A two-dimensional donor in a disc with a harmonic potential and a Robin wall: Temple and Lehmann bounds

In effective atomic units, H = −½∇² − 2/r + 512r² acts in the 2D continuum region r < 0.25, with ∂ψ/∂r = −0.25ψ at r = 0.25. States go as e^(imφ). Enclose E, the second level with m = 0. Levels are counted within that sector.

Bounds, including intermediate ones, are rounded outwards (lower ones down, upper ones up). Gaps and percentages come from the printed numbers.

If E < ρ ≤ E₃, the third level, then (H − E)(H − ρ) ≥ 0. That gives Temple's E ≥ ⟨H⟩ − variance/(ρ − ⟨H⟩) whenever ⟨H⟩ < ρ. A polynomial with two nodes whose local energy Hψ/ψ is proved to exceed 368 shows that E₃ does too. Take ρ = 368.

Put r = 0.25x and write the radial function as f(x). On 0 < x < 1,
  Hf = [−8x f″ − 8f′ − (8 − 32x³)f]/x.
The measure is x dx, and f needs f′(1) = −(1/16)f(1). In two dimensions ⟨H²⟩ diverges without the cusp f′(0) = −f(0), so that is imposed too. The first three basis functions are
  f₁ = 33 − 33x + 16x²,  Hf₁ = −248 − 128x + 1056x² − 1056x³ + 512x⁴
  f₂ = 49x² − 33x³,  Hf₂ = −1568 + 1984x + 264x² + 1568x⁴ − 1056x⁵
  f₃ = 65x³ − 49x⁴,  Hf₃ = −4680x + 5752x² + 392x³ + 2080x⁵ − 1568x⁶
i, j | ⟨fᵢ, fⱼ⟩ | ⟨fᵢ, Hfⱼ⟩ | ⟨Hfᵢ, Hfⱼ⟩
1, 1 | 11173/60 | −24788/35 | 267104/35
1, 2 | 41911/420 | −8738/105 | 3692176/105
2, 2 | 1783/24 | 228224/105 | 3771872/15
1, 3 | 585/7 | 2108/315 | 150932912/3465
2, 3 | 797/12 | 737837/315 | 380754592/1287
3, 3 | 21761/360 | 1859294/693 | 203801096/495

The 2×2 secular equation ε² − 95.1191ε − 398.873 ≈ 0 has roots −4.0232 and 99.143 (rounded up), so E ≤ 99.143. Lehmann's vector, which maximizes the Temple bound, is near
  f = 11f₁ − 21f₂ = 363 − 363x − 853x² + 693x³,
  Hf = 30200 − 43072x + 6072x² − 11616x³ − 27296x⁴ + 22176x⁵,
with ⟨H⟩ ≈ 99.13 and variance 569.2. Subtracting 569.2/268.9 ≈ 2.12 gives E ≥ 97.01.
The 3×3 secular equation ε³ − 471.8450ε² + 34981.35ε + 148509.0 ≈ 0 has roots −4.0249, 97.521 and 378.35 (rounded up), so E ≤ 97.521. Lehmann's vector is near
  f = 4f₁ − 11f₂ + 4f₃ = 132 − 132x − 475x² + 623x³ − 196x⁴,
  Hf = 16256 − 41056x + 24328x² − 2656x³ − 15200x⁴ + 19936x⁵ − 6272x⁶,
with ⟨H⟩ ≈ 97.551 and variance 35.86. Subtracting 35.86/270.4 ≈ 0.133 gives E ≥ 97.418.

More polynomials close the gap, which is given relative to Δ = E₃ − E ≈ 271:
functions | Ritz upper | Temple with Ritz's vector | Lehmann lower | gap/Δ | seconds
2 | 99.2 | 97.0 | 97.0 | 0.0081 | 0.002
3 | 97.521 | 97.408 | 97.421 | 3.7e-4 | 0.003
4 | 97.4840 | 97.4637 | 97.4787 | 2.0e-5 | 0.004
5 | 97.480533 | 97.480420 | 97.480453 | 3.0e-7 | 0.008
7 | 97.480520484 | 97.480520457 | 97.480520461 | 8.5e-11 | 0.01

At ρ = 368, raising the lower bound from 97.421 to 97.480520461 closes 60% of the 3-function gap.

Local-energy bounds on the same level as the outer wall moves:
outer wall's r | lower | upper
0.175 | 199.34 | 199.35
0.225 | 118.82 | 118.83
0.25 | 97.48 | 97.49
0.325 | 68.31 | 68.32